Ground-state bootstrap of coupled anharmonic modes

On the whole of ℝ², with ħ = 1, H = 0.25p_x² + 0.5p_y² + V and
  V = 0.5x² + x⁴ + 0.5y² + 0.1y⁴ − 2x²y.
Bound the ground energy E₀ on both sides.

Bounds, including derived ones, are rounded outwards (lower ones down, upper ones up). Widths and growth factors come from the printed numbers, and keep two significant digits.

The ground state is invariant under x → −x. The partial derivatives of V are
  V_x = 4x³ − 4xy + x
  V_y = 0.4y³ − 2x² + y
Stationarity, ⟨[H, O]⟩ = 0, gives
  O = xp_x: ⟨p_x²⟩ = 8⟨x⁴⟩ − 8⟨x²y⟩ + 2⟨x²⟩
  O = yp_y: ⟨p_y²⟩ = 0.4⟨y⁴⟩ − 2⟨x²y⟩ + ⟨y²⟩
  O = p_y: 0.4⟨y³⟩ − 2⟨x²⟩ + ⟨y⟩ = 0
So E₀ = ⟨ε⟩, with ε = 3x⁴ + 0.3y⁴ − 5x²y + x² + y².

Every state has ⟨O†O⟩ ≥ 0, and the ground state also has ⟨O†[H, O]⟩ ≥ 0, as O cannot lower its energy. For O = ∂_x + W, with a polynomial W, these are ⟨P⟩ ≥ 0 and ⟨N⟩ ≥ 0, where
  P = 2xV_x + W² − W_x, N = ½V_xx − 2WV_x + 0.25W_x² + 0.5W_y², and likewise in the other variables, with their own ⟨p²⟩ from above as the first term of P.

From below:
  O = ∂_x + 1.4x − 0.6xy: P₁ = 8x⁴ + 0.36x²y² − 9.68x²y + 3.96x² + 0.6y − 1.4
  O = ∂_y − 0.1 + y − 1.3x² + 0.2y²: P₂ = 1.69x⁴ − 0.52x²y² + 0.44y⁴ − 4.6x²y + 0.4y³ + 0.26x² + 1.96y² − 0.6y − 0.99
  ε − 0.25P₁ − 0.5P₂ = 0.155x⁴ + 0.17x²y² + 0.08y⁴ − 0.28x²y − 0.2y³ − 0.12x² + 0.02y² + 0.15y + 0.845
This equals 0.79 + 0.0041x² + vᵀGv, where the positive pivots of G's Gaussian elimination show that it is a sum of squares:
  v = (y², x², y, 1), G = [0.08, 0.085, −0.1, −0.062; 0.085, 0.155, −0.14, −0.06205; −0.1, −0.14, 0.144, 0.075; −0.062, −0.06205, 0.075, 0.055], pivots ≈ 0.080, 0.065, 0.0014, 0.0065
Hence E₀ ≥ 0.79.

From above:
  O = ∂_x + 4.8x: N₃ = −38.4x⁴ + 38.4x²y − 3.6x² − 2y + 6.26
  O = ∂_y + 2y: N₄ = −1.6y⁴ + 8x²y − 3.4y² + 2.5
  −ε − 0.084N₃ − 0.23N₄ − 0.09V_y = 0.2256x⁴ + 0.068y⁴ − 0.0656x²y − 0.036y³ − 0.5176x² − 0.218y² + 0.078y − 1.10084
This equals −1.7 + vᵀGv:
  v = (y², x², y, 1), G = [0.068, 0, −0.018, −0.125; 0, 0.2256, −0.0328, −0.2588; −0.018, −0.0328, 0.032, 0.039; −0.125, −0.2588, 0.039, 0.59916], pivots ≈ 0.068, 0.23, 0.022, 0.028
Hence E₀ ≤ 1.7.

Give weight 1 to x and y and weight 2 to each momentum. Both conditions, for all O up to a total weight, and stationarity, for products of two such O, form a semidefinite program in the moments. Its least and greatest ⟨H⟩ bound E₀, and its duals are checked exactly. The width between the bounds is relative to the zero-point energy, E₀ − min V ≈ 0.971.

constraints | free moments | lower | upper | width | seconds
⟨V⟩ with position moments only | 8 | −0.0001 | none | — | 0.01
weight 2, without ⟨O†[H, O]⟩ ≥ 0 | 7 | 0.812 | none | — | 0.02
weight 2 (8 operators) | 10 | 0.812 | 1.559 | 0.77 | 0.03
weight 3 (16 operators) | 20 | 0.9646 | 1.014 | 0.051 | 0.04
weight 4 (30 operators) | 30 | 0.971173 | 0.97168 | 5.2×10⁻⁴ | 0.1
weight 5 (50 operators) | 48 | 0.97122125 | 0.9712232 | 2.0×10⁻⁶ | 0.4
weight 6 (80 operators) | 65 | 0.971221382 | 0.971221387 | 5.1×10⁻⁹ | 2

Trial states give E₀ ≤ 1.024 (Hartree product) and E₀ ≤ 0.971221384 (44 oscillator states a variable). The bootstrap's upper bound passes the first at weight 3.

With constraints left out at weight 4, each bound's distance from the opposite end of the best interval, [0.971221382, 0.971221384], grows by the factor in brackets:

restriction | lower | upper
momenta appear in no product | 0.956 (×310) | 1.509 (×1200)
no product of two momenta | 0.97090 (×6.6) | 0.9723 (×2.4)
⟨O†O⟩ only to weight 3 | 0.9697 (×31) | 0.9808 (×21)
no O of weight 4 acts on x | 0.9692 (×42) | 0.985 (×30)
no O of weight 4 acts on y | 0.9698 (×29) | 0.983 (×26)

The same constraints bound other means. The further columns are uncertified.

mean of | certified at weight 4 | a loose optimum at weight 2, without ⟨O†[H, O]⟩ ≥ 0 | Hartree product state
y | [0.3677, 0.3689] | 0.62 | 0.32
x² | [0.2898, 0.2910] | 0.5357 | 0.24
y² | [0.5837, 0.5856] | 0.92 | 0.50
x²y² | [0.2451, 0.2473] | 0.53 | 0.12
x⁴ | [0.2328, 0.2344] | 0.3722 | 0.15
p_x² | [1.0288, 1.0303] | 0.52 | 1.08

The loose optimum has ⟨x⁴⟩/⟨x²⟩² = 1.30, while the true ratio is in [2.749, 2.792]. The covariance of x² and y² is in [0.0746, 0.0782], so they are correlated. The harmonic approximation min V + ½Σω, with min V ≈ 0 and ω ≈ 0.707, 1, gives 0.8535, which is provably too low.